Two-mode Rabi model with a Kerr term: fifth level of a sector

A doublet (σz = ±1, σ₊ = σ₋† = |↑⟩⟨↓|) couples to untruncated oscillators a and b. In units of a's quantum,
H = a†a + b†b + σz + 0.1a†²a² + 0.1(ab + a†b†)(σ₊ + σ₋).
Enclose the fifth-lowest eigenvalue E among the states that H connects to |0,0,↑⟩ (no quanta in a, none in b).

Bounds are rounded outwards (lower ones down, upper ones up). Gaps and percentage errors come from the printed numbers.

abσ₋ annihilates |0,0,↑⟩, and a†b†σ₋ and a†b†σ₊ alternately generate |0,0,↑⟩, |1,1,↓⟩, |2,2,↑⟩, |3,3,↓⟩, |4,4,↑⟩, …. In this chain d(n) = ⟨n|H|n⟩ and β(n) = ⟨n−1|H|n⟩², counting sites from 0.
|2j,2j,↑⟩: d(2j) = 2j + 2j + 1 + 0.1(2j)(2j−1) = 0.4j² + 3.8j + 1, β(2j) = 0.01(2j)².
|2j+1,2j+1,↓⟩: d(2j+1) = (2j+1) + (2j+1) − 1 + 0.1(2j+1)(2j) = 0.4j² + 4.2j + 1, β(2j+1) = 0.01(2j+1)².
Thus d = 1, 1, 5.2, 5.6, 10.2, 11, 16, 17.2, … and β = 0, 0.01, 0.04, 0.09, 0.16, 0.25, 0.36, 0.49, ….

For any weight q > 0, a link can lower the energy by at most qψ(n)² + (β/q)ψ(n−1)², by a completed square. So H ≥ diag R, with R(n) = d(n) − q(n) − β(n+1)/q(n+1) and q(0) = 0. For the tail, q(2j) = 0.8(2j) and q(2j+1) = 0.16(2j+1) give
R(2j) = 0.4j² + 3.8j + 1 − 0.8(2j) − 0.0625(2j+1) = 0.4j² + 2.075j + 0.9375,
R(2j+1) = 0.4j² + 4.2j + 1 − 0.16(2j+1) − 0.0125(2j+2) = 0.4j² + 3.855j + 0.815.
Beyond site 7, R(n) ≥ R(8) = 15.6375 ≥ x = 9.976, so there the pivots of H − x, eliminated inwards by p(n) = d(n) − x − β(n+1)/p(n+1), are at least q(n). From q(8) = 6.4, rounding down:
p(7): 7.224 − 0.64/6.4 → 7.124
p(6): 6.024 − 0.49/7.124 → 5.955
p(5): 1.024 − 0.36/5.955 → 0.963
p(4): 0.224 − 0.25/0.963 → −0.036
p(3): −4.376 + 0.16/0.036 → 0.068
p(2): −4.776 − 0.09/0.068 → −6.1
p(1): −8.976 + 0.04/6.1 → −8.97
p(0): −8.976 + 0.01/8.97 → −8.975
With four negative pivots, Sylvester's law of inertia allows at most four levels below x, so E ≥ 9.976.

Cutting the chain after site 7 can only raise each level (Ritz). At x = 9.978, rounding up:
p(7): 7.222 → 7.222
p(6): 6.022 − 0.49/7.222 → 5.955
p(5): 1.022 − 0.36/5.955 → 0.962
p(4): 0.222 − 0.25/0.962 → −0.037
p(3): −4.378 + 0.16/0.037 → −0.053
p(2): −4.778 + 0.09/0.053 → −3.079
p(1): −8.978 + 0.04/3.079 → −8.965
p(0): −8.978 + 0.01/8.965 → −8.976
Five are negative, so E < 9.978.

Likewise, with more digits and enough sites to converge, for levels 1 to 6:
level | uncoupled | lower | upper
1 | 1 | 0.8952 | 0.8953
2 | 1 | 1.0952 | 1.0953
3 | 5.2 | 5.0397 | 5.0398
4 | 5.6 | 5.7347 | 5.7348
5 | 10.2 | 9.9769 | 9.9770
6 | 11 | 11.1852 | 11.1853
Levels 1 and 2 stay at least 0.199 apart.

Levels 4 to 6 have the mean spacing D ≈ 2.73. Each row is a separate certificate, whose pivots keep more digits than the worked ones.
last site kept | lower (pivots) | upper (chain cut there) | gap/D | time
4 | 9.92 | 10.24 | 0.12 | 4 ms
5 | 9.973 | 9.990 | 0.0062 | 4 ms
6 | 9.97614 | 9.97714 | 3.7e-4 | 4 ms
7 | 9.9769867 | 9.9769888 | 7.7e-7 | 4 ms
8 | 9.976987723 | 9.976987772 | 1.8e-8 | 4 ms

The uncertified eigenvector's largest weights are 78% on |4,4,↑⟩ and 21% on |5,5,↓⟩, with ⟨a†a⟩ ≈ 4.21, ⟨b†b⟩ ≈ 4.21 and ⟨σz⟩ ≈ 0.566. Second-order perturbation theory about site 4 gives 10.2 + 0.16/4.6 − 0.25/0.8 ≈ 9.922, which is too low by 2.0% of D.